Electron capture from Be³⁺ (n = 3) into F⁸⁺ (n = 6)

An electron in ℝ³ has H = −½Δ − 9/r_A − 4/r_B in atomic units, with A and B fixed R apart. In ξ = (r_A+r_B)/R and η = (r_B−r_A)/R, the level 8kσ of FBe¹²⁺ has axial angular momentum m = 0, no node in ξ and 7 nodes in η, and 9lσ has one more in η (the names are those of the united atom). How close do their energies E come for 15 ≤ R ≤ 25?

Bounds are rounded outwards (lower ones down, upper ones up). Percentages and the tables' bounds on the gap come from the printed numbers.

A's n = 6 parabolic state with n₁ = 0, n₂ = 5 has E ≈ −9/8 − 4/R − 20/R² − 920/(9R³), and B's n = 3 state with n₂ = 2 has E ≈ −8/9 − 9/R − 81/(4R²) − 81/(2R³). To order 1/R these uncertified curves meet at 5/(17/72) = 21.2, and with all their terms at 20.6. Their combinations have 5 + 2 = 7 or 8 nodes in η.

With E = −2p²/R², 2r_Ar_B(H−E) is the sum of X = −∂(ξ²−1)∂ + p²(ξ²−1) − 13Rξ on ξ > 1 and Y = −∂(1−η²)∂ + p²(1−η²) − 5Rη on |η| < 1. Both levels use X's lowest eigenvalue α, with Y's eighth or ninth β. Those never coincide, so 8kσ and 9lσ can't cross. As α + β grows with p and vanishes at a level, the level is above a trial energy exactly when α + β > 0 there. On Laguerre and Legendre series, X and Y are diagonal plus a sum of squares. Dropping the squares beyond a cut gives exact floors under α and β, and zeroing the coefficients beyond it gives ceilings.
At R = 20.325 and p = 16.937, 8kσ has α ≤ −237.97 and β ≤ 237.95, so α + β ≤ −0.02, and 9lσ has α ≥ −237.98 and β ≥ 238.00, so α + β ≥ 0.02. In Y, 286.9(1−η²) − 101.6η crests at η = −0.18 with the value 295.9, 58.0 above 8kσ's β ≈ 237.9, so the electron has to tunnel from B to A.

At 20.325, cuts at N Laguerre and L Legendre terms give:
N | L | 8kσ | 9lσ | apart by at least | time
2 | 18 | [−1.462, −1.388] | [−1.401, −1.344] | overlap | 10 ms
2 | 20 | [−1.433, −1.388] | [−1.401, −1.379] | overlap | 10 ms
3 | 23 | [−1.3901, −1.3889] | [−1.3888, −1.3884] | 0.0001 | 10 ms
3 | 26 | [−1.389130, −1.389085] | [−1.388608, −1.388563] | 0.000477 | 10 ms
4 | 26 | [−1.389094, −1.389087] | [−1.388571, −1.388564] | 0.000516 | 10 ms
4 | 29 | [−1.389089, −1.389088] | [−1.388566, −1.388565] | 0.000522 | 10 ms

From 15 to 25 the two trade places. The last column has each one's probability (uncertified) of being on B's side of the crest in Y's potential.
R | 8kσ | 9lσ | gap ≤ | on B
15 | [−1.610, −1.609] | [−1.536, −1.535] | 0.075 | 0.91, 0.11
20.2 | [−1.3925, −1.3924] | [−1.3911, −1.3910] | 0.0015 | 0.95, 0.05
20.28 | [−1.39022, −1.39021] | [−1.38952, −1.38951] | 0.00071 | 0.81, 0.19
20.325 | [−1.3890883, −1.3890882] | [−1.3885654, −1.3885653] | 0.000523 | 0.47, 0.53
20.37 | [−1.38815, −1.38814] | [−1.38745, −1.38744] | 0.00071 | 0.15, 0.85
20.45 | [−1.3867, −1.3866] | [−1.3853, −1.3852] | 0.0015 | 0.03, 0.97
25 | [−1.326, −1.325] | [−1.286, −1.285] | 0.041 | <0.01, >0.99

A table says nothing between its rows, but the product RE falls as R grows, by the virial theorem. So on a stretch [x, y] the gap is at least (y × 9lσ's floor at y − x × 8kσ's ceiling at x)/y. For instance,
on [24.25, 25], (24.25×1.333 − 25×1.286)/25 ≥ 0.00701;
on [23.62, 24.25], (23.62×1.341 − 24.25×1.299)/24.25 ≥ 0.00716;
on [23.09, 23.62], (23.09×1.347 − 23.62×1.311)/23.62 ≥ 0.00577;
on [20.3266, 20.3305], (20.3266×1.38905 − 20.3305×1.38844)/20.3305 ≥ 0.000343;
on [20.3227, 20.3266], (20.3227×1.38914 − 20.3266×1.38853)/20.3266 ≥ 0.000343;
on [20.3188, 20.3227], (20.3188×1.38923 − 20.3227×1.38862)/20.3227 ≥ 0.000343;
on [15.12, 16.05], (15.12×1.601 − 16.05×1.497)/16.05 ≥ 0.0112;
on [15, 15.12], (15×1.609 − 15.12×1.532)/15.12 ≥ 0.0642.
77 stretches prove a gap of at least 0.000300, 130 stretches (2.3 s) prove 0.000480, and 250 stretches (4.7 s) prove 0.000515. So the least gap is in [0.000515, 0.000523], which fixes it to 1.6%; its top end is 0.059% of Be³⁺'s n = 3 binding energy.

The slopes of the two series differ by 5/R² + 0.5/R³ − 185/R⁴ = 0.0111 at R = 20.3. With that, Landau–Zener theory (no bound) gives even odds of capture in one passage at the radial speed π(0.000523)²/(2 ln 2 × 0.0111) = 5.6×10⁻⁵.